Two qubits with XY exchange, and one mode with transverse coupling

With Pauli matrices X, Y, Z and an untruncated oscillator a, in units of a's quantum,
H = 0.25(Z₁ + Z₂) − 0.25(X₁X₂ + Y₁Y₂) + a†a + 0.5(X₁ + X₂)(a + a†).
Bound the ground energy E from below, by sums of squares and by constraints on the ground state's moments.

Bounds are rounded outwards (lower ones down, upper ones up). Gaps and percentages come from the printed numbers, unless stated otherwise.

H is real and commutes with Z₁Z₂(−1)^(a†a) and the relabelling (2 → 1, 1 → 2). A Ritz state with up to 12 quanta gives E ≤ −1.3399664, which is S ≈ 0.840 below the uncoupled level at −0.500. Dropping the square A†A with A = 0.5(X₁ + X₂) + a leaves −0.5 + 0.25(Z₁ + Z₂) − 0.75X₁X₂ − 0.25Y₁Y₂, so E ≥ −1.5000, a gap of 0.19 S.

Any other squares A†A may be dropped too, if what remains acts on the qubits alone. Letting A combine a, a† and qubit operators of the same symmetry gives −1.3835, closing 73% of that gap. Further terms in A, the best pair first, with the runners-up in brackets:
Z₁Z₂a and Z₁Z₂a†: −1.3518, 93% closed (in their place, the pair with Y₁Y₂a would reach about −1.3528 and that with X₁X₂a −1.3830).

Pruned and rounded, such a certificate is H = R + Σ Qᵢⱼvᵢ†vⱼ, with Q positive semidefinite and given by its lower triangle:
v = (X₁ + X₂, i(Y₁ + Y₂), X₁Z₂ + Z₁X₂, i(Y₁Z₂ + Z₁Y₂), a, a†),
Q = [0.256; −0.045, 0.056; 0.015, −0.053, 0.055; −0.032, 0.025, −0.023, 0.018; 0.471, −0.03, −0.029, −0.023, 0.966; 0.029, −0.03, 0.029, −0.023, 0, 0.034].
Expanding reproduces H's terms with oscillators, here up to adjoints and relabelling:
X₁a: 0.471 + 0.029 = 0.5
a†a: 0.966 + 0.034 = 1
iY₁a: 0.03 − 0.03 = 0
X₁Z₂a: −0.029 + 0.029 = 0
iY₁Z₂a: 0.023 − 0.023 = 0
What remains is R = −0.804 + 0.034(Z₁ + Z₂) − 0.586X₁X₂ − 0.344Y₁Y₂ − 0.34Z₁Z₂, whose lowest eigenvalue gives E ≥ −1.396. This short version closes 65% of the first gap.

Allowing every A that is linear in the oscillator is the same as minimizing ⟨H⟩ over moments of degree 2 with all ⟨A†A⟩ ≥ 0, and gives −1.3518. An eigenstate also has ⟨[H, O]⟩ = 0, which that optimum violates. Of the most violated cases, these four gain most, with shares from unrounded bounds:
[H, X₁a] = −0.5 − 0.5X₁X₂ − X₁a + 0.5iY₁a + 0.5iZ₁Y₂a has the mean 0.037. Imposed alone, it closes 11% of what is left.
[H, X₁X₂a²] = −X₁a − X₂a − 2X₁X₂a² + 0.5i(X₁Y₂a² + Y₁X₂a²) has the mean 0.036. Imposed alone, it closes 1.3% of what is left.
[H, iY₁Z₂a] = 0.5(Y₁Y₂ − Z₁Z₂) + 0.5X₂a + 0.5X₁Z₂a − iY₁Z₂a + Y₁Y₂a² + Y₁Y₂a†a − Z₁Z₂a² − Z₁Z₂a†a has the mean 0.037. Imposed alone, it closes under 1% of what is left.
[H, X₁Z₂a] = −0.5Z₂ − 0.5iX₁Y₂ + 0.5iY₂a − X₁Z₂a + 0.5iY₁Z₂a − i(X₁Y₂a² + X₁Y₂a†a) has the mean −0.0063. Imposed alone, it closes under 1% of what is left.
A ground state has ⟨O†[H, O]⟩ ≥ 0 as well, since O cannot lower its energy. One case limits the fourth moment:
O = a²: ⟨X₁a†²a + X₂a†²a + 2a†²a²⟩ ≤ 0.

In the table O runs over the products whose commutator fits the degree, and ⟨Oᵢ†[H, Oⱼ]⟩ is a positive matrix.
constraints | moments | lower bound | gap/S | time
degree 2: squares | 19 | −1.3518 | 0.014 | 9 ms
and [H, O] | 19 | −1.3419 | 0.0023 | 10 ms
and O†[H, O] | 19 | −1.3418 | 0.0022 | 30 ms
degree 4: squares alone | 44 | −1.3518 | 0.014 | 30 ms
and O†[H, O] for O = a² | 44 | −1.34060 | 7.5e-4 | 20 ms
and [H, O] | 44 | −1.340063 | 1.2e-4 | 30 ms
and O†[H, O] | 44 | −1.3399688* | 2.9e-6 | 0.1 s
*Proved, but the solver was too inaccurate to tell whether these constraints give more.
Squares of degree 4 alone gain nothing, as their quartic terms cannot cancel. The solver's residuals are bounded with the ground state's ‖aᵏψ‖ ≤ 1, which follows from taking those powers for O. Maximizing ⟨H⟩ under the last row's constraints gives E ≤ −1.3399599 with no trial state.

With ⟨H⟩ held below the Ritz bound, the sixth row encloses these moments of the equal mixture of ground states:
moment | first row's optimum (uncertified) | proved
⟨Z₁⟩ | −0.113 | [−0.145, −0.143]
⟨X₁X₂⟩ | 0.981 | [0.9702, 0.9708]
⟨Y₁Y₂⟩ | 0.341 | [0.276, 0.280]
⟨X₁a⟩ | −0.930 | [−0.9153, −0.9145]
⟨a²⟩ | 0.930 | [0.9145, 0.9153]
⟨a†a⟩ | 0.895 | [0.873, 0.875]